A lower bound from overlapping impurity models for a 15-site piece of the square lattice in the Hubbard model

The sites, with one orbital each, lie on a square grid:

 1   2   3   4
         5   6   7   8
             9      10  11
            12  13  14  15

The 17 nearest-neighbour bonds are 1–2–3–4, 5–6–7–8, 10–11, 12–13–14–15, 3–5, 4–6, 6–9, 8–10, 9–12, 10–14 and 11–15. The Hamiltonian is H = −t Σ hᵢⱼ + U Σ nᵢ↑nᵢ↓, where hᵢⱼ = Σσ (c†ᵢσ cⱼσ + h.c.) hops along a bond. Here t = 1 and U = 2, so energies are in units of t.

We bound E₀, the lowest energy of this finite lattice model with 15 electrons, by writing H as small impurity models plus free electrons.

Bounds are rounded outwards (lower ones down, upper ones up). Gaps and their percentages come from the printed numbers.

The one-electron levels are ±2.478, ±2.259, ±1.570, ±1.445, ±0.932, ±0.536, ±0.223 and 0, so 15 free electrons leave an open shell, with one in the orbital at 0. The best determinant found gives −11.914 and a matrix-product state of bond dimension 320 gives E₀ ≤ −12.772. The difference, 0.858, serves as the correlation energy.

Let P be the spin-summed density matrix of free electrons at a temperature τ. For τ = 0.5, the best of seven tried for single sites, the chemical potential is 0.00 and the occupations, each rounded from its full value, are 1.99, 1.98, 1.92, 1.89, 1.73, 1.49, 1.22, 1.00, 0.78, 0.51, 0.27, 0.11, 0.08, 0.02 and 0.01. In P, site i is tied to just one other orbital, its bath fᵢ ∝ Σ Pᵢⱼcⱼ over j ≠ i. Since 2n↑n↓ = (n − 1)² + (n − 1), we take from H, for each site, the two-orbital piece (nᵢ − 1)² − vΣσ(c†ᵢσfᵢσ + h.c.), with fᵢ normalized. What remains has no interaction, and the lowest energies of all the parts add up to a lower bound, although the fᵢ overlap. A piece's lowest energy is 0.5 − √(0.25 + 4v²). Below, fᵢ is row i of 100P, rounded and without its smallest entries, for the first of the equivalent sites; v is tuned; and the slack is the piece's mean in the symmetry-averaged trial state less its bound.

sites | fᵢ ∝ | v | energy ≥ | slack
1 | 67c₂ − 9c₄ − 9c₅ + 3c₇ + 3c₉ | 0.38 | −0.4098 | 0.051
2 | 67c₁ + 49c₃ − 11c₆ + 3c₈ + 3c₁₂ | 0.66 | −0.9116 | 0.049
3 | 49c₂ + 46c₄ + 46c₅ − 12c₇ − 12c₉ | 0.48 | −0.5825 | 0.113
4, 5 | 46c₃ + 40c₆ − 9c₁ − 6c₈ − 6c₁₂ | 0.24 | −0.1932 | 0.132
6 | 46c₇ + 46c₉ + 40c₄ + 40c₅ − 11c₂ − 6c₁₀ − 6c₁₃ + 4c₁₅ | 0.53 | −0.6721 | 0.107
7 | 58c₈ + 46c₆ − 12c₃ − 8c₁₁ − 6c₁₂ − 4c₁₄ + 3c₁ | 0.37 | −0.3931 | 0.106
8 | 58c₇ + 53c₁₀ − 16c₁₅ − 6c₄ − 6c₅ − 6c₉ − 4c₁₃ + 3c₂ | 0.58 | −0.7632 | 0.068
9 | 58c₁₂ + 46c₆ − 12c₃ − 8c₁₄ − 6c₈ + 5c₁₁ + 3c₁ | 0.4 | −0.4434 | 0.084
10 | 53c₈ + 45c₁₁ + 37c₁₄ − 6c₆ − 4c₁₂ | 0.33 | −0.3281 | 0.126
11 | 53c₁₅ + 45c₁₀ − 16c₁₃ − 8c₇ + 5c₉ | 0.4 | −0.4434 | 0.090
12 | 58c₉ + 56c₁₃ − 7c₁₅ − 6c₄ − 6c₅ − 6c₇ − 4c₁₀ + 3c₂ | 0.48 | −0.5825 | 0.087
13 | 56c₁₂ + 53c₁₄ − 16c₁₁ − 6c₆ − 4c₈ | 0.47 | −0.5648 | 0.077
14 | 53c₁₃ + 44c₁₅ + 37c₁₀ − 8c₉ − 4c₇ | 0.37 | −0.3931 | 0.111
15 | 53c₁₁ + 44c₁₄ − 16c₈ − 7c₁₂ + 4c₆ | 0.38 | −0.4098 | 0.104

The 15 pieces add up to at least −7.2838. H's one-body matrix less theirs has eigenvalues e = ±1.4546, ±1.2606, ±0.4941, ±0.3829, ±0.0327, ±0.0037, ±0.0012 and 0, and the remainder is Σ e(n − 1) over those orbitals. With 15 electrons Σ e(n − 1) is at least −7.260, so E₀ ≥ −7.26 − 7.2838 = −14.5438. The 15 pieces' slacks add up to 1.437, which is 81% of the 1.7718 between this and the upper bound.

With P unrounded, τ sets how far the baths reach. A piece can also be a bond with its baths (orthogonalized to it and each other), any one-body terms and tuned shares of U. Each bound is found and verified in about 0.2 s for sites and 1.1 s for bonds, and gaps are shares of the correlation energy.

τ | neighbours' share of Σ Pᵢⱼ², i ≠ j | E₀ ≥ from 15 sites | gap | E₀ ≥ from 17 bonds | gap
0.1 | 84% | −15.352 | 301% | −14.035 | 147%
0.2 | 89% | −14.915 | 250% | −13.867 | 128%
0.3 | 92% | −14.655 | 219% | −13.735 | 112%
0.5 | 96% | −14.536 | 206% | −13.591 | 95%
0.7 | 98% | −14.661 | 220% | −13.556 | 91%
1 | 99% | −14.891 | 247% | −13.593 | 96%
2 | 99.9% | −15.166 | 279% | −13.694 | 107%

Without baths, the bounds and gaps are −18.886 (713%) for sites, −17.052 (499%) for bonds, −15.323 (297%) for triples and −14.175 (164%) for connected sets of four. At best, −13.556 ≤ E₀ ≤ −12.772. At other U, the best of those temperatures give:

U | best determinant | E₀ ≤ | τ | E₀ ≥ from sites | gap | τ | E₀ ≥ from bonds | gap
0.5 | −17.075 | −17.142 | 0.2 | −17.506 | 543% | 0.1 | −17.287 | 216%
1 | −15.272 | −15.541 | 0.3 | −16.395 | 317% | 0.3 | −15.957 | 155%
4 | −7.585 | −8.916 | 1 | −11.589 | 201% | 1 | −9.861 | 71%
8 | −4.124 | −5.248 | 2 | −7.638 | 213% | 2 | −5.961 | 63%